Testing whether energies add for a particle on the 3-sphere

(a) A particle on the unit 3-sphere has H = −∇² + V with V = −6 cos θ + 2 cos²θ + 2 cos³θ (ħ²/2m = 1), where θ is the angle from a pole. E₀ is its lowest energy. The ground state has no node, so work among functions of θ alone. Here ∇²ψ = ψ″ + 2ψ′ cot θ, with weight sin²θ. With c = cos θ ∈ [−1, 1], V = 2c³ + 2c² − 6c. Let e₁ and e₂ be the corresponding energies with V replaced by V₁ = 2c³ and by V₂ = 2c² − 6c. Prove or refute the claim E₀ ≥ e₁ + e₂.
(b) As in (a), with V = −10 cos θ + 2 cos²θ + 2 cos³θ (which becomes 2c³ + 2c² − 10c) and V₂ = 2c² − 10c.

Bounds are rounded outwards (lower ones down, upper ones up). Percentages and bounds on e₁ + e₂ come from the rounded numbers as printed.

(a) Adding the two Hamiltonians counts the kinetic energy twice, so the claim is not automatic. For real W(θ), integrating ‖ψ′ + Wψ‖² by parts gives H = A†A + U, with A = d/dθ + W and U = V + div W − W², where div W = W′ + 2W cot θ. As A†A ≥ 0, H ≥ inf U, and a number lies under U if the difference can be written with no negative term.

For V₁. Take ψ = 1 − c/3, so that ψ′ = (1/3) sin θ. Averaging over the normalized measure, ⟨cⁿ⁺²⟩/⟨cⁿ⟩ = (n + 1)/(n + 4) and odd moments vanish, so ⟨c²⟩ = 1/4 and ⟨c⁴⟩ = 1/8. Then
  norm = ⟨c²/9 − 2c/3 + 1⟩ = 1/36 + 1 = 37/36
  kinetic = ⟨−c²/9 + 1/9⟩ = −1/36 + 1/9 = 1/12
  potential = ⟨2c⁵/9 − 4c⁴/3 + 2c³⟩ = −1/6
and e₁ ≤ (1/12 − 1/6)/(37/36) = −3/37 < −0.08.

For V₂. Take ψ = 1 + 5c/4, so that ψ′ = −(5/4) sin θ. Averaging over the normalized measure, ⟨cⁿ⁺²⟩/⟨cⁿ⟩ = (n + 1)/(n + 4) and odd moments vanish, so ⟨c²⟩ = 1/4 and ⟨c⁴⟩ = 1/8. Then
  norm = ⟨25c²/16 + 5c/2 + 1⟩ = 25/64 + 1 = 89/64
  kinetic = ⟨−25c²/16 + 25/16⟩ = −25/64 + 25/16 = 75/64
  potential = ⟨25c⁴/8 − 35c³/8 − 13c² − 6c⟩ = 25/64 − 13/4 = −183/64
and e₂ ≤ (75/64 − 183/64)/(89/64) = −108/89 < −1.21.

For V. With W = (kc² + bc + a) sin θ, U = k²c⁶ + 2bkc⁵ + (2ak + b² − k²)c⁴ + (2ab − 2bk + 5k + 2)c³ + (a² − 2ak − b² + 4b + 2)c² + (−2ab + 3a − 2k − 6)c − a² − b, and inf U is largest near a = 1.28, b = −0.772 and k = −0.104. For W = (−c²/10 − 19c/25 + 32/25) sin θ,
  div W = −c³/2 − 76c²/25 + 101c/25 + 19/25 and W² = −c⁶/100 − 19c⁵/125 − 779c⁴/2500 + 1311c³/625 − 823c²/625 − 1216c/625 + 1024/625
  U = c⁶/100 + 19c⁵/125 + 779c⁴/2500 − 747c³/1250 + 173c²/625 − 9c/625 − 549/625
  U + 558/625 = c²(c − 2/3)²[(c + 1)(c/100 + 233/1500) + 698/1875] + c²(1093c/33750 + 238/5625) + (9/625)(1 − c) ≥ 0
so E₀ ≥ −558/625 > −0.90.

So e₁ + e₂ ≤ −1.29 < −0.90 ≤ E₀, and the claim is true here. Numerically (uncertified) e₁ ≈ −0.088, e₂ ≈ −1.346 and E₀ ≈ −0.848, so the sum is off by 35% of the zero-point energy (1.69).

(b) For V₁. Take ψ = 1 − c/3, so that ψ′ = (1/3) sin θ. Averaging over the normalized measure, ⟨cⁿ⁺²⟩/⟨cⁿ⟩ = (n + 1)/(n + 4) and odd moments vanish, so ⟨c²⟩ = 1/4 and ⟨c⁴⟩ = 1/8. Then
  norm = ⟨c²/9 − 2c/3 + 1⟩ = 1/36 + 1 = 37/36
  kinetic = ⟨−c²/9 + 1/9⟩ = −1/36 + 1/9 = 1/12
  potential = ⟨2c⁵/9 − 4c⁴/3 + 2c³⟩ = −1/6
and e₁ ≤ (1/12 − 1/6)/(37/36) = −3/37 < −0.081.

For V₂. Take ψ = 1 + 5c/2 + 2c², so that ψ′ = (−4c − 5/2) sin θ. Averaging over the normalized measure, ⟨cⁿ⁺²⟩/⟨cⁿ⟩ = (n + 1)/(n + 4) and odd moments vanish, so ⟨c²⟩ = 1/4, ⟨c⁴⟩ = 1/8 and ⟨c⁶⟩ = 5/64. Then
  norm = ⟨4c⁴ + 10c³ + 41c²/4 + 5c + 1⟩ = 1/2 + 41/16 + 1 = 65/16
  kinetic = ⟨−16c⁴ − 20c³ + 39c²/4 + 20c + 25/4⟩ = −2 + 39/16 + 25/4 = 107/16
  potential = ⟨8c⁶ − 20c⁵ − 159c⁴/2 − 185c³/2 − 48c² − 10c⟩ = 5/8 − 159/16 − 12 = −341/16
and e₂ ≤ (107/16 − 341/16)/(65/16) = −18/5 = −3.6.

For V. With W = a sin θ, U = 2c³ + (a² + 2)c² + (3a − 10)c − a², and inf U is largest near a = 1.28. For W = (4/3) sin θ,
  div W = 4c and W² = 16/9 − 16c²/9
  U = 2c³ + 34c²/9 − 6c − 16/9
  U + 29/8 = 2c³ + 34c²/9 − 6c + 133/72 = (c − 1/2)²(2c + 143/54) + (169/54)(c − 8/13)² ≥ 0
so E₀ ≥ −29/8 = −3.625.

So e₁ + e₂ ≤ −3.681 < −3.625 ≤ E₀, and the claim is true here. Numerically (uncertified) e₁ ≈ −0.0875, e₂ ≈ −3.6496 and E₀ ≈ −2.9597, so the sum is off by 26% of the zero-point energy (3.04).